Is there a gap in a qubit chain with the moves 0111 ↔ 1101 and 1001 ↔ 1100?

Each site of an infinite chain has the states |0⟩, |1⟩, and H = Σhᵢ, where hᵢ acts on 4 consecutive sites as P₁ + P₂ + 2P₃, with orthogonal projectors on
P₁: |0111⟩ − 2|1101⟩
P₂: 2|1001⟩ − 3|1100⟩
P₃: the span of |1000⟩, |1110⟩
Bound Δ, the infimum of the positive spectrum over all finite defects and domain walls between zero-energy states.

All bounds are rounded outwards (lower ones down, upper ones up). The percentage width comes from the printed bounds.

The moves conserve the count N(1). Up to period 3, the repeating patterns on which no term acts are 0, 1 and 01.

Upper bounds. H maps a finite defect in such patterns only to other shapes and positions of it, and any positive level among these is at least Δ (z is the Bloch phase per step, tried at ±1). A search of hundreds of defects for low levels gave these examples:
- …111 0 111… only hops, in steps of 2. On it 5H = 15 − 2z − 2z⁻¹. At z = 1 this is 11/5.
- …000 1 000… cannot move. On it H = 2.
- …000 10 0101… and …000 1100 0101… form a closed class, which stays in place. On it 13H = [[4,−6], [−6,35]]. Here the lowest level is (39 − √1105)/26 ≤ 0.2215.
- …000 111… reaches more than 1000 shapes. Keeping 3, 10, 40, 200, 1000 of them, always adding the narrowest neighbour (widths up to 5, 6, 9, 11, 13), and minimizing ⟨H²⟩/⟨H⟩, which ignores zero modes, gives Δ ≤ 0.0557, 0.0432, 0.026247, 0.0261792, 0.0261778.

On 5 sites, h₁+h₂ splits the strings on which it acts into connected classes:
00111 01101 (and 2 more with this spectrum): [[1,−2], [−2,4]]/5, eigenvalues 0, 1
01000 (and 3 more with this spectrum): 2
01110 11010: [[11,−2], [−2,4]]/5, characteristic polynomial 5x² − 15x + 8, eigenvalues (15 − √65)/10, (15 + √65)/10
10010 11000: [[4,−6], [−6,35]]/13, characteristic polynomial 13x² − 39x + 8, eigenvalues (39 − √1105)/26, (39 + √1105)/26
10011 11001 11100: [[4,−6,0], [−6,13,−6], [0,−6,35]]/13, characteristic polynomial 169x³ − 676x² + 575x − 32, eigenvalues 0.0598, 1.12, 2.82
10111 11101: [[1,−2], [−2,14]]/5, characteristic polynomial 5x² − 15x + 2, eigenvalues (15 − √185)/10, (15 + √185)/10

On 7 sites, h₁+h₂+h₃+h₄ has these lowest classes:
0010011 0011001 0011100 0110100: [[20,−30,0,0], [−30,65,−30,0], [0,−30,188,−26], [0,0,−26,52]]/65, characteristic polynomial 845x⁴ − 4225x³ + 5800x² − 2476x + 128, eigenvalues 0.0597, 0.716, 1.15, 3.07
the 10 strings connected to 0011111: eigenvalues 0.0257, 0.0660, 0.826, 1.08, …
0100110 0110010 0111000 1101000: [[20,−30,0,0], [−30,65,−30,0], [0,−30,318,−26], [0,0,−26,182]]/65, characteristic polynomial 845x⁴ − 7605x³ + 19840x² − 15016x + 928, eigenvalues 0.0677, 1.18, 2.73, 5.02
0100111 0101101 0110011 0111001 0111100 1101001 1101100: [[33,−26,−30,0,0,0,0], [−26,52,0,0,0,0,0], [−30,0,65,−30,0,0,0], [0,0,−30,208,−30,−26,0], [0,0,0,−30,188,0,−26], [0,0,0,−26,0,72,−30], [0,0,0,0,−26,−30,97]]/65, eigenvalues 0.0507, 0.701, 0.858, 1.32, …
0111111 1101111 1111011: [[1,−2,0], [−2,5,−2], [0,−2,14]]/5, characteristic polynomial 25x³ − 100x² + 81x − 2, eigenvalues 0.0255, 1.09, 2.89
1010011 1011001 1011100 1110100: [[20,−30,0,0], [−30,65,−30,0], [0,−30,188,−26], [0,0,−26,182]]/65, characteristic polynomial 845x⁴ − 5915x³ + 12898x² − 8668x + 480, eigenvalues 0.0607, 1.13, 2.50, 3.30

Lower bounds. Let εₘ be the least nonzero level of m consecutive terms with open ends. Terms more than 3 apart commute, so their products are ≥ 0, and ‖h‖ ≤ 2. Squaring the block and adding its translates, as Knabe did, then gives Δ ≥ (mεₘ − 3² × 2)/(m − 3), which no length below makes positive. More flexibly, a semidefinite program makes Σᵢⱼhᵢhⱼ/(m − |i − j|) − γΣhᵢ/m + Y⊗1 − 1⊗Y ≥ 0 on the block, where Y acts on the excited states of m − 1 terms, within each class of strings that they connect. Over all translates Y cancels and only distant products are missing, so H² ≥ γH and Δ ≥ γ.
m | largest matrix | εₘ ≥ | in the class of | unknowns in Y | γ | seconds
4 | 10 | 0.0254 | 0111111 | 77 | fails (≈ −0.29) | 0.08
5 | 14 | 0.0256 | 00011111 | 247 | fails (≈ −0.0040) | 0.2
6 | 33 | 0.0256 | 000011111 | 721 | 0.026135 | 1
7 | 55 | 0.0256 | 0000011111 | 2481 | 0.026162 | 7
8 | 112 | 0.0256 | 00000011111 | 8314 | 0.0261772 | 98
9 | 222 | 0.0256 | 000000011111 | – | not run | 0.3

What mattered at m = 6. Each version of that inequality is limited by a worst block state (uncertified), whose products at distance 0, 1, … add up to about the best γ, in units of its energy. With Y = 0 it has ≈0, <1, 31, 29, 6, 34% of its energy on successive terms, whereas Y forces equal shares.
version | % of its energy in the leading parts of h | products by distance | γ
Y = 0 | P₁: 49, P₂: 38, P₃: 13 | 1.125, −0.958, 0.110, −0.690, ≈0, ≈0 | none
no products beyond distance 3 | P₁: 79, P₃: 20, P₂: 1 | 1.2036, −0.9325, −0.2089, −0.0380 | 0.0242
full | P₁: 78, P₃: 22, the rest: <1 | 1.2198, −0.9671, −0.2492, 0.0215, 0.0003, 0.0008 | 0.026135

So 0.0261772 ≤ Δ ≤ 0.0261778, a width of 0.0023% of the upper bound.